Weighted clusters for the spin-1/2 Heisenberg model on an eight-coordinated trigonal net, J = (1, 0.3)

Spins 1/2 sit on an infinite eight-coordinated trigonal net. Its 3D cell has six sites (A1 to A6), and A2(−1,0,0) is A2 shifted by (−1,0,0) cells. Each cell's 24 bonds form two symmetry classes:
class 1, J₁ = 1: A1–A2, A1–A2(−1,0,0), A1–A3, A1–A3(0,1,0), A2–A4, A2–A4(0,0,−1), A3–A5, A3–A5(0,0,−1), A4–A6, A4–A6(0,1,0), A5–A6, A5–A6(−1,0,0) (making a connected net)
class 2, J₂ = 0.3: A1–A2(0,0,−1), A1–A2(−1,1,0), A1–A3(0,0,1), A1–A3(−1,1,0), A2–A4(−1,0,0), A2–A4(0,1,−1), A3–A5(−1,0,0), A3–A5(0,1,−1), A4–A6(0,0,1), A4–A6(−1,1,0), A5–A6(0,0,−1), A5–A6(−1,1,0) (making separate nets)
H = Σ J Sᵢ·Sⱼ counts each bond once, with ħ = 1. Bound the ground-state energy per site, e.

Bounds are rounded outwards (lower ones down, upper ones up). Unless stated otherwise, gaps and percentages come from the printed numbers.

Let c₁, c₂ be the means of ⟨S·S⟩ over each class. Then e = 2c₁ + 0.6 c₂. Adding angular momenta shows 4c₁ ≥ −3/2 on a four-arm star (A1, A2, A3, A2(−1,0,0), A3(0,1,0)) and 4c₁ + 4c₂ ≥ −5/2 on an eight-arm star. Multiplying by 0.35 and 0.15 and summing gives e ≥ −0.9000.

Any state bounds e from above. These repeat a unit along the given cell vectors, perhaps with commuting or disjoint gates on top, so that interval arithmetic can evaluate them on the infinite lattice.
optimized unit | repeated by | e ≤
six unentangled spins | (1,0,0) (0,1,0) (0,0,1) | −0.65 + 10⁻⁶
six spins with 24 commuting gates exp(−iθSᶻSᶻ), one a bond, in local axes | (1,0,0) (0,1,0) (0,0,1) | −0.7656
one 12-site cluster | (1,0,0) (1,0,−2) (0,1,0) | −0.7196
one 12-site cluster joined by four 3-site gates | (1,0,0) (1,0,−2) (0,1,0) | −0.7560

For Anderson's cluster bound, spread one cell's total couplings, 12 for c₁ and 3.6 for c₂, over the matching terms in a cluster, to make an operator W. Averaged over its symmetry copies, ⟨W⟩ = 6e in the ground state, so e ≥ λ/6 for its lowest eigenvalue λ. The weights can be tuned, and other terms added with weights that cancel over equivalent places, since neither changes that average. These are five of 46 clusters tried with tuned weights, each the best trade-off of bound and simplicity in its size range, except V, picked as a weaker contrast:
I, A1 with four of its eight neighbours: A1, A2, A3, A2(−1,1,0), A3(−1,1,0)
II, A1 with six of its eight neighbours and one further site: A1, A2(−1,1,0), A3(−1,1,0), A1(−1,1,0), A2, A3, A2(−1,0,0), A3(0,1,0)
III, A1 with its eight neighbours and one further site: A1, A2(−1,1,0), A3(−1,1,0), A1(−1,1,0), A2, A3, A2(−1,0,0), A3(0,1,0), A2(0,0,−1), A3(0,0,1)
IV, A1 with its eight neighbours and four further sites: A1, A2, A3, A2(−1,0,0), A3(0,1,0), A2(−1,1,0), A3(−1,1,0), A2(0,0,−1), A3(0,0,1), A5(−1,1,0), A4(−1,1,−1), A4(−1,0,0), A5(0,1,−1)
V, a square with eight of its 24 neighbours and one further site: A1, A2, A1(1,−1,0), A3, A2(1,−1,0), A3(1,−1,0), A1(2,−2,0), A5, A4(0,0,−1), A2(0,0,−1), A3(0,0,1), A2(0,−1,0), A3(1,0,0)

The table has certified lower bounds on e, with the number of free weights in brackets. The gap is from a row's best bound to the best trial state's energy, relative to that energy's magnitude, 0.7656.
cluster | sites | bonds by class | equal weights | tuned weights | added pair terms | added four-site terms | gap | seconds
I | 5 | 2+2 | −1.0837 | none free | −1.0837 (1) | none free | 42% | <0.1
II | 8 | 6+2 | −0.9505 | −0.8782 (2) | −0.8767 (4) | none free | 15% | 0.2
III | 10 | 6+4 | −0.9404 | −0.8632 (3) | −0.8574 (7) | none free | 12% | 0.2
IV | 13 | 8+8 | −1.1162 | −0.8580 (6) | −0.8515 (18) | not run | 11% | 3
V | 13 | 10+8 | −1.0008 | −0.8769 (7) | −0.8645 (18) | not run | 13% | 4
On IV, tuned weights close 74% of the gap from −1.1162 and added pair terms 1.9%. The 10 sites of III beat the 13 of V by 0.0071.

Number the sites of IV from 1 to 13. Each row's terms share its weight evenly.
for | terms | equal weight | mean in a ground state of that W | tuned weight
c₁ | 1–2, 1–3 | 3 | −0.413 | 5.7
c₁ | 1–4, 1–5 | 3 | −0.257 | 5.8
c₁ | 4–12, 5–13 | 3 | −0.640 | 0.4
c₁ | 6–11, 7–10 | 3 | −0.735 | 0.1
c₂ | 1–6, 1–7 | 0.9 | −0.078 | 2.1
c₂ | 1–8, 1–9 | 0.9 | −0.182 | 2
c₂ | 2–12, 3–13 | 0.9 | −0.276 | −0.4
c₂ | 4–11, 5–10 | 0.9 | −0.089 | −0.1
Equal weights let c₁ be −0.735 on 6–11 but −0.257 on the equivalent 1–4. Tuning gives these two terms the weights 0.050 and 2.9, and both means become −0.359 in a mixture of the tuned W's lowest states. For total Sᶻ = 1/2, 3/2, 5/2, 7/2, 9/2, W's lowest levels are −5.1487, −5.1487, −5.1445, −5.1394, −5.1277, and no other sector goes below the least of them. With these rounded weights, interval Cholesky factorization proves W ≥ −5.1487, so e ≥ −0.8582. The table's −0.8580 comes from a separate certificate, with the weights tuned to seven decimals.

That optimum still tells apart operators that the lattice makes equivalent. Added terms equalize the sets (a), (b) and (c) in turn, each the best of up to four tried, using six of the twelve further free weights.
set | added terms | mean just before its turn | weight
(a) | S·S on 1–12, 1–13 | 0.226 | −2.99
(a) | S·S on 2–5, 3–4 | 0.246 | 2.43
(a) | S·S on 4–7, 5–6 | 0.237 | 0.81
(a) | S·S on 10–12, 11–13 | 0.223 | −0.25
(b) | S·S on 1–10, 1–11 | 0.230 | −1.05
(b) | S·S on 2–9, 3–8 | 0.242 | 0.75
(b) | S·S on 10–11 | 0.243 | 0.3
(c) | S·S on 4–13, 5–12 | −0.337 | −0.16
(c) | S·S on 6–13, 7–12 | −0.303 | 0.16
The eight earlier weights are now 5.99, 5.82, 0.1, 0.09, 2, 2.17, −0.47, −0.1. With this rounding, W ≥ −5.1144, so e ≥ −0.8524, a gain of 0.0058. With unrounded weights, the three steps bring 64%, 27% and 9% of the gain. The table's −0.8515 comes from a separate certificate, with all 18 free weights tuned to seven decimals.

The best lower bound is the table's entry for IV with added pair terms, whose certificate isn't printed. So −0.8515 ≤ e ≤ −0.7656, which is 0.1156 to 0.2015 below the unentangled state's −0.65. Quantum Monte Carlo on 1296 sites at temperature 1/40 gives an uncertified −0.7768 ± 0.0002, 87% of the way from the lower bound to the upper.
uncertified mean | optimum of cluster IV | best trial state | difference × coefficient in e
c₁ | −0.3524 | −0.3134 | 0.0780
c₂ | −0.2443 | −0.2315 | 0.0077
The last column adds up to 0.0857, which differs from cluster IV's gap of 0.0859 owing to rounding.

Retuning cluster IV, without added terms, at other values of J₂ gives these bounds, beside its uncertified means:
J₂ | e ≥ | c₁ | c₂
−0.3 | −0.7307 | −0.33 | 0.13
−0.1 | −0.7097 | −0.36 | −0.07
0.1 | −0.7727 | −0.37 | −0.19
0.5 | −0.9582 | −0.35 | −0.27
0.7 | −1.0692 | −0.33 | −0.29
1.1 | −1.3132 | −0.31 | −0.32
Used as a trial state at another J₂, the original ground state has energy e + (2c₂)(J₂ − 0.3), which can't be below that row's bound. Since e ≤ −0.7656, J₂ = 1.1 gives c₂ ≥ (−1.3132 + 0.7656)/1.6 ≥ −0.343 and J₂ = −0.1 gives c₂ ≤ (−0.7097 + 0.7656)/(−0.8) ≤ −0.069.